H₆⁵⁺ as a regular octahedron: a lower bound from the local energy, built term by term

An electron moves around these fixed nuclei, with positions (x, y, z) in bohr:
  1: charge 1 at (1.98, 0, 0)
  2: charge 1 at (0, 1.98, 0)
  3: charge 1 at (−1.98, 0, 0)
  4: charge 1 at (0, −1.98, 0)
  5: charge 1 at (0, 0, 1.98)
  6: charge 1 at (0, 0, −1.98)
E is the ground-state energy. In atomic units, without the constant repulsion between the nuclei, H = −∇²/2 + V, where V is the sum over the nuclei of −(charge)/(distance from the nucleus). Write Δ for ∇².
A variational calculation with many Gaussians gives E ≈ −2.5715 (computed). The task is to prove a lower bound without a basis set.

Terms that are alike share a coefficient, and are written as sums:
  Σ is over all the nuclei
  Σ_K is over the pairs (1, 2), (1, 4), (1, 5), (1, 6), (2, 3), (2, 5), (2, 6), (3, 4), (3, 5), (3, 6), (4, 5) and (4, 6), 2.8 apart
  Σ_L is over the pairs (1, 3), (2, 4) and (5, 6), 4.0 apart
  Σ_T is over the triples (1, 2, 5), (1, 2, 6), (1, 4, 5), (1, 4, 6), (2, 3, 5), (2, 3, 6), (3, 4, 5) and (3, 4, 6)
Inside a sum, a, b and d are the electron's distances from the first, second and third nucleus. So |∇a| = 1 and Δa = 2/a, and c = ∇a·∇b is the cosine of the angle between the directions to the two nuclei. Also r² = x² + y² + z².

The local energy of φ = exp(−S) is
  W = Hφ/φ = V + ΔS/2 − |∇S|²/2.
For any state ψ, integration by parts gives ⟨ψ|H − W|ψ⟩ = ∫|∇ψ − ψ∇φ/φ|²/2 ≥ 0, so E ≥ inf W (Barta's inequality). Here S must be finite inside the region. It may have cusps, but no kink across a surface, which would add a delta function to W. W is concave in the coefficients of S, so optimizing them is a convex problem with one constraint for each configuration, and only a few constraints are active. Adding a multiple of f to S changes W at the rate Δf/2 − ∇S·∇f. It can raise the best bound by at most its coefficient times the sum of these rates, weighted by the active constraints' Lagrange multipliers. Limits are for ε → 0⁺. Where W diverges, the constraint is that its leading coefficient is not negative, and the rates are those of that coefficient. The rates use the printed coefficients. Multipliers and optimized values are only computed. The multipliers add up to 1, apart from those where W diverges, and negligible ones are left out. “Proved” means that W ≥ the bound was verified for all configurations by interval arithmetic on boxes, with 1/r as a coordinate far away, and with each pole bounded through its coefficient. Proved bounds are rounded down, and the gaps and their percentages come from the bounds and E as printed.

Start with S = α Σ(a), a product of orbitals on all the nuclei. W's poles at the nuclei must not be negative, so α ≥ 1. But far away all the ∇a are parallel, so |∇S|² tends to at least 36, and the best bound is only −18. S needs each cusp only near its own nucleus.

Each new term comes from a scan of simple ones, with additive constants sized from the variational calculation. Every candidate in turn is added, with all the coefficients roughly optimized, and one is picked by how close its bound comes to the computed E, with a penalty for a long formula. The other candidates shown are sampled afterwards, favouring those that gain, but leaving out any that beat it or nearly tie. Pairs of the candidates shown are tried too, though some may be skipped. A pair is kept only if it looks clearly better than those tried that include the term picked and have no tiny coefficient. The search also tries dropping a term that it added earlier. These tries are reported only when they are adopted.

Round 1. About 70 candidates are tried for a term βf, including these:
  f = ln(Σ(exp(−0.8a))), for which, with m for the sum, ∇m = Σ((−0.8 exp(−0.8a))∇a), Δm = Σ((0.64 − 1.6/a) exp(−0.8a)) and Δf = Δm/m − |∇m|²/m².
  f = Σ_L(ln(a² + b²)), Δf = Σ_L(12/(a² + b²) − 4a²/(a² + b²)² − 4b²/(a² + b²)² − 8abc/(a² + b²)²).
  f = Σ_T(abd/(a + b + d)²).
  f = Σ_K(ln(a² + b²)), Δf = Σ_K(12/(a² + b²) − 4a²/(a² + b²)² − 4b²/(a² + b²)² − 8abc/(a² + b²)²).
With all the coefficients optimized again:
  f | best β | bound
  ln(Σ(exp(−0.8a))) | −1.9 | −2.68
  Σ_L(ln(a² + b²)) | no gain (meaning under about 1% of what is left to gain)
  Σ_T(abd/(a + b + d)²) | 1.3 | −2.91
  Σ_K(ln(a² + b²)) | no gain
Keep ln(Σ(exp(−0.8a))), so that S = α Σ(a) + β ln(Σ(exp(−0.8a))).
With β = −1.8 and α = 0.065, E ≥ −2.686 is proved, which leaves a gap of 0.11 to the computed E.
At the optimum, the active constraints are:
  (1) (0, 0, 0), 2.0 from nuclei 1, 2, 3, 4, 5 and 6: multiplier 0.63
  (2) (0, 2.47, 0), 0.49 from nucleus 2: multiplier 0.37

Round 2. About 70 candidates are tried for a term γf, including these:
  f = Σ_L((a − b)⁴), Δf = Σ_L(8(a − b)³/a − 8(a − b)³/b + 24(1 − c)(a − b)²).
  f = Σ_K(ln(5 + (a − b)²)), Δf = Σ_K(4(a − b)/(a(5 + (a − b)²)) − 4(a − b)/(b(5 + (a − b)²)) + 4(1 − c)/(5 + (a − b)²) + 8(a − b)²(c − 1)/(5 + (a − b)²)²).
  f = Σ_K((a − b)²/(a + b)²), Δf = Σ_K(4(a − b)/(a(a + b)²) − 4(a − b)/(b(a + b)²) + 4(1 − c)/(a + b)² − 4(a − b)²/(a(a + b)³) − 4(a − b)²/(b(a + b)³) + 12(1 + c)(a − b)²/(a + b)⁴).
  f = 1/Σ(a), for which, with m for the sum, ∇m = Σ((1)∇a), Δm = Σ(2/a) and Δf = 2|∇m|²/m³ − Δm/m².
  f = Σ_L(1/(5 + ab)), Δf = Σ_L(−2a/(b(5 + ab)²) − 2b/(a(5 + ab)²) − 2c/(5 + ab)² + 2a²/(5 + ab)³ + 2b²/(5 + ab)³ + 4abc/(5 + ab)³).
  f = √(2 + r²), Δf = 3/√(2 + r²) − r²/((2 + r²)√(2 + r²)).
  f = Σ_L(ab/(a + b)), Δf = Σ_L(2a/(b(a + b)) + 2b/(a(a + b)) + 2c/(a + b) − 2a(2 + c)/(a + b)² − 2b(2 + c)/(a + b)² + 4ab(1 + c)/(a + b)³).
With all the coefficients optimized again:
  f | rates at (1), (2) | weighted sum | best γ | bound
  Σ_L((a − b)⁴) | 0, −450 | −170 | −0.00065 | −2.599
  Σ_K(ln(5 + (a − b)²)) | 4.8, −2.4 | 2.1 | 0.057 | −2.602
  Σ_K((a − b)²/(a + b)²) | 1.5, 0.52 | 1.1 | 0.023 | −2.660
  1/Σ(a) | −0.021, 0.021 | −0.0055 | −8.6 | −2.636
  Σ_L(1/(5 + ab)) | −0.038, 0.097 | 0.012 | 0.74 | −2.673
  √(2 + r²) | 1.1, −1.1 | 0.29 | 0.30 | −2.624
  Σ_L(ab/(a + b)) | 0, −0.96 | −0.36 | −0.21 | −2.613
Keep Σ_L((a − b)⁴), so that S = α Σ(a) + β ln(Σ(exp(−0.8a))) + γ Σ_L((a − b)⁴).
With γ = −0.0007, β = −1.36 and α = 0.116, E ≥ −2.599 is proved, which leaves a gap of 0.028.
At the optimum, the active constraints are:
  (1) (0.84, 0.84, 0.84), 1.6 from nuclei 1, 2 and 5: multiplier 0.78
  (2) (0.31, 2.14, 0.31), 0.47 from nucleus 2: multiplier 0.22

Round 3. About 60 candidates are tried for a term δf, including these:
  f = Σ_L(1/(a + b)), Δf = Σ_L(−2/(a(a + b)²) − 2/(b(a + b)²) + 4(1 + c)/(a + b)³).
  f = Σ_L((a − b)²), Δf = Σ_L(12 − 4a/b − 4b/a − 4c).
  f = Σ_L(ln(a + b)), Δf = Σ_L(2/(a(a + b)) + 2/(b(a + b)) − 2(1 + c)/(a + b)²).
  f = Σ_L(1/(a² + b²)), Δf = Σ_L(−12/(a² + b²)² + 8a²/(a² + b²)³ + 8b²/(a² + b²)³ + 16abc/(a² + b²)³).
With all the coefficients optimized again:
  f | rates at (1), (2) | weighted sum | best δ | bound
  Σ_L(1/(a + b)) | 0.013, 0.098 | 0.032 | 0.59 | −2.5822
  Σ_L((a − b)²) | 1.7, −9.4 | −0.74 | −0.018 | −2.5902
  Σ_L(ln(a + b)) | 0.027, −0.42 | −0.071 | −0.25 | −2.5817
  Σ_L(1/(a² + b²)) | 0.021, 0.081 | 0.034 | 0.34 | −2.5904
Keep Σ_L(ln(a + b)), so that S = α Σ(a) + β ln(Σ(exp(−0.8a))) + γ Σ_L((a − b)⁴) + δ Σ_L(ln(a + b)).
With δ = −0.25, γ = −0.0009, β = −1.28 and α = 0.18, E ≥ −2.5822 is proved, which leaves a gap of 0.011.
At the optimum, the active constraints are:
  (1) (0.64, 0.64, 0.64), 1.6 from nuclei 1, 2 and 5: multiplier 0.45
  (2) (0.54, 2.29, 0.54), 0.82 from nucleus 2: multiplier 0.4
  (3) (1.55, 0, 0), 0.43 from nucleus 1: multiplier 0.15

Round 4. About 35 candidates are tried for a term ηf, including these:
  f = ln(Σ(1/(3 + a)⁴)), for which, with m for the sum, ∇m = Σ((−4/(3 + a)⁵)∇a), Δm = Σ(20/(3 + a)⁶ − 8/(a(3 + a)⁵)) and Δf = Δm/m − |∇m|²/m².
  f = ln(Σ(1/(0.5 + a)²)), for which, with m for the sum, ∇m = Σ((−2/(0.5 + a)³)∇a), Δm = Σ(6/(0.5 + a)⁴ − 4/(a(0.5 + a)³)) and Δf = Δm/m − |∇m|²/m².
  f = Σ_K((a − b)²), Δf = Σ_K(12 − 4a/b − 4b/a − 4c).
  f = Σ_K(ln(2 + ab)), Δf = Σ_K(2a/(b(2 + ab)) + 2b/(a(2 + ab)) + 2c/(2 + ab) − a²/(2 + ab)² − b²/(2 + ab)² − 2abc/(2 + ab)²).
  f = Σ_K(1/(5 + ab)), Δf = Σ_K(−2a/(b(5 + ab)²) − 2b/(a(5 + ab)²) − 2c/(5 + ab)² + 2a²/(5 + ab)³ + 2b²/(5 + ab)³ + 4abc/(5 + ab)³).
With all the coefficients optimized again:
  f | rates at (1), (2), (3) | weighted sum | best η | bound
  ln(Σ(1/(3 + a)⁴)) | 0.0310, 0.446, −1.15 | 0.020 | 0.054 | −2.5808
  ln(Σ(1/(0.5 + a)²)) | 0.13, 0.82, −1.8 | 0.12 | 0.0074 | −2.5812
  Σ_K((a − b)²) | 11.4, −8.48, −7.78 | 0.57 | 0.0041 | −2.5797
  Σ_K(ln(2 + ab)) | 1.4, −4.8, 7.1 | −0.23 | −0.0091 | −2.5804
  Σ_K(1/(5 + ab)) | −0.073, 0.33, −0.52 | 0.021 | 0.11 | −2.5802
Keep Σ_K((a − b)²), so that S = α Σ(a) + β ln(Σ(exp(−0.8a))) + γ Σ_L((a − b)⁴) + δ Σ_L(ln(a + b)) + η Σ_K((a − b)²).
With η = 0.004, δ = −0.3, γ = −0.00077, β = −1.527 and α = 0.1539, E ≥ −2.5801 is proved, which leaves a gap of 0.0086.
At the optimum, the active constraints are:
  (1) (0.67, 0.67, 0.67), 1.6 from nuclei 1, 2 and 5: multiplier 0.56
  (2) (2.38, 0.52, 0.52), 0.84 from nucleus 1: multiplier 0.22
  (3) (1.35, 1.35, 1.35), 2.0 from nuclei 1, 2 and 5: multiplier 0.14
  (4) (0, 1.75, 0), 0.23 from nucleus 2: multiplier 0.08

Round 5. About 25 candidates are tried for a term ζf, including these:
  f = ln(Σ(exp(−2a))), for which, with m for the sum, ∇m = Σ((−2 exp(−2a))∇a), Δm = Σ((4 − 4/a) exp(−2a)) and Δf = Δm/m − |∇m|²/m².
  f = Σ_K(ln(5 + (a − b)²)).
  f = ln(Σ(1/(0.5 + a)²)).
  f = 1/Σ(1/(0.5 + a)), for which, with m for the sum, ∇m = Σ((−1/(0.5 + a)²)∇a), Δm = Σ(2/(0.5 + a)³ − 2/(a(0.5 + a)²)) and Δf = 2|∇m|²/m³ − Δm/m².
  f = Σ_T(abd/(a + b + d)³).
With all the coefficients optimized again:
  f | rates at (1), (2), (3), (4) | weighted sum | best ζ | bound
  ln(Σ(exp(−2a))) | 0.88, 0.49, 1.8, −7.7 | 0.24 | 0.013 | −2.5769
  Σ_K(ln(5 + (a − b)²)) | 1.6, −1.2, −0.10, −5.2 | 0.20 | 0.020 | −2.5765
  ln(Σ(1/(0.5 + a)²)) | 0.15, 0.90, 0.55, −6.7 | −0.18 | −0.014 | −2.5787
  1/Σ(1/(0.5 + a)) | 0.0022, −0.14, −0.11, 0.73 | 0.013 | 0.21 | −2.5786
  Σ_T(abd/(a + b + d)³) | −0.040, −0.037, −0.021, 0.53 | 0.0089 | 0.16 | −2.5791
Keep Σ_K(ln(5 + (a − b)²)), so that S = α Σ(a) + β ln(Σ(exp(−0.8a))) + γ Σ_L((a − b)⁴) + δ Σ_L(ln(a + b)) + η Σ_K((a − b)²) + ζ Σ_K(ln(5 + (a − b)²)).
With ζ = 0.02, η = 0.007, δ = −0.36, γ = −0.00055, β = −1.904 and α = 0.1108, E ≥ −2.5767 is proved, which leaves a gap of 0.0052.

In all, S = 0.1108 Σ(a) − 1.904 ln(Σ(exp(−0.8a))) − 0.00055 Σ_L((a − b)⁴) − 0.36 Σ_L(ln(a + b)) + 0.007 Σ_K((a − b)²) + 0.02 Σ_K(ln(5 + (a − b)²))
gives E ≥ −2.5767. The gap is 0.20% of the binding energy, −E.